A particle in an octomino

· A B C D
· E · F ·
G H · · ·

A to H are unit squares. Bound the lowest eigenvalue λ of the continuum −∇² in the lettered region, with ψ = 0 on its walls. Then bound the probabilities of some well-occupied squares.

Bounds, including those on probabilities, are rounded outwards (lower ones down, upper ones up). Gaps and the probabilities' ranges come from the printed bounds.

Enlarging the region lowers λ, so the enclosing 5×3 box gives λ ≥ π²(1/25 + 1/9) ≥ 1.491. Rounding it into a disc of the same area 8 also lowers it (Faber–Krahn), so λ ≥ 2.4048²π/8 ≥ 2.271. Along a wall-to-wall chord of length ℓ, the kinetic energy is at least π²/ℓ² per unit probability. Summed over the axis-parallel chords through a point, 1/ℓ² is 1/16 + 1/9 = 25/144 in A; 1/16 + 1/4 = 5/16 in C; 1/9 + 1/4 = 13/36 in H; 1/16 + 1 = 17/16 in B and D; 1/9 + 1 = 10/9 in E; 1/4 + 1 = 5/4 in F and G. So λ ≥ 25π²/144 ≥ 1.713.

The inscribed 4×1 rectangle ABCD gives λ ≤ 17π²/16 ≤ 10.49. A better trial state mixes the normalized ground states of four rectangles, each extended by zero: u₁ on ABCD (4×1, level 10.49), u₂ on AEH (1×3, level 10.97), u₃ on CF (1×2, level 12.34) and u₄ on GH (2×1, level 12.34). Where they overlap, (∫uᵢuⱼ, ∫∇uᵢ·∇uⱼ) is (0.0859, 0.148) for u₁u₂; (0.347, 1.08) for u₁u₃; (0.214, 0.767) for u₂u₄. These are rounded to the safe side, and ψ = 10u₁ + 4u₂ + 6u₃ + u₄ has ∫ψ² ≥ 203.224 and ∫|∇ψ|² ≤ 1828.676, so λ ≤ 8.999.

Hersch's method gives each shared edge its own number p, and adds p∫ψ² over that edge to the energy on one side and −p∫ψ² on the other, which changes nothing in total. Each square then separates into intervals with these Robin coefficients at their ends (∞ at walls), and λ is at least the lowest square's level. The table gives each interval's two coefficients and its ground state, with rounded constants and coordinates measured within the square, and adds up the exact levels, each rounded down.

square | x ends: ground state | y ends: ground state | level ≥
A | (∞, 0.2): sin(1.69x) | (1.4, ∞): sin(2.15(1−y)) | 2.85 + 4.61 = 7.46
B | (−0.2, −1.4): cosh(1.57x − 0.13) | (∞, ∞): sin(πy) | −2.46 + 9.86 = 7.40
C | (1.4, 1.7): cos(1.56x − 0.73) | (1.7, ∞): sin(2.22(1−y)) | 2.43 + 4.94 = 7.37
D | (−1.7, ∞): sinh(1.55(1−x)) | (∞, ∞): sin(πy) | −2.42 + 9.86 = 7.44
E | (∞, ∞): sin(πx) | (0, −1.4): cosh(1.54y) | 9.86 − 2.36 = 7.50
F | (∞, ∞): sin(πx) | (∞, −1.7): sinh(1.55y) | 9.86 − 2.42 = 7.44
G | (∞, −1.7): sinh(1.55x) | (∞, ∞): sin(πy) | −2.42 + 9.86 = 7.44
H | (1.7, ∞): sin(2.22(1−x)) | (∞, 0): sin(πy/2) | 4.94 + 2.46 = 7.40

Hence λ ≥ 7.37, set by C. Subdividing tightens this. Each row below uses the optimal p on its grid for the lower bound, and Rayleigh–Ritz with piecewise biquadratic functions for the upper one. Graded parts grow as 1:3:5:… from both ends.

parts per side | numbers p | functions | lower | upper | gap/upper | time
1 | 7 | 15 | 7.40 | 8.31 | 11% | 9 ms
2 equal | 46 | 93 | 7.52 | 8.17 | 8.0% | 20 ms
4 equal | 220 | 441 | 7.77 | 8.10 | 4.1% | 40 ms
8 equal | 952 | 1905 | 7.92 | 8.07 | 1.9% | 0.1 s
8 graded | 952 | 1905 | 7.990 | 8.057 | 0.83% | 0.1 s
16 graded | 3952 | 7905 | 8.034 | 8.054 | 0.25% | 0.5 s

The certificate's 7.37 closes 88% of the gap between Faber–Krahn's 2.271 and the upper bound 8.054.

Add a potential ±v where the ground state has probability P. As a trial state it gives λ(±v) ≤ λ ± vP, so with λ ≤ 8.054, Hersch's lower bounds on λ(+v) and λ(−v) confine P.

place | v | λ(+v) ≥ | λ(−v) ≥ | proved range of P | best trial state
C | 1 | 8.561 | 7.386 | 50.7% to 66.8% | 60.4%
B | 1 | 8.145 | 7.856 | 9.1% to 19.8% | 14.2%
F | 2 | 8.238 | 7.707 | 9.2% to 17.4% | 12.8%
D | 2 | 8.151 | 7.822 | 4.8% to 11.6% | 7.9%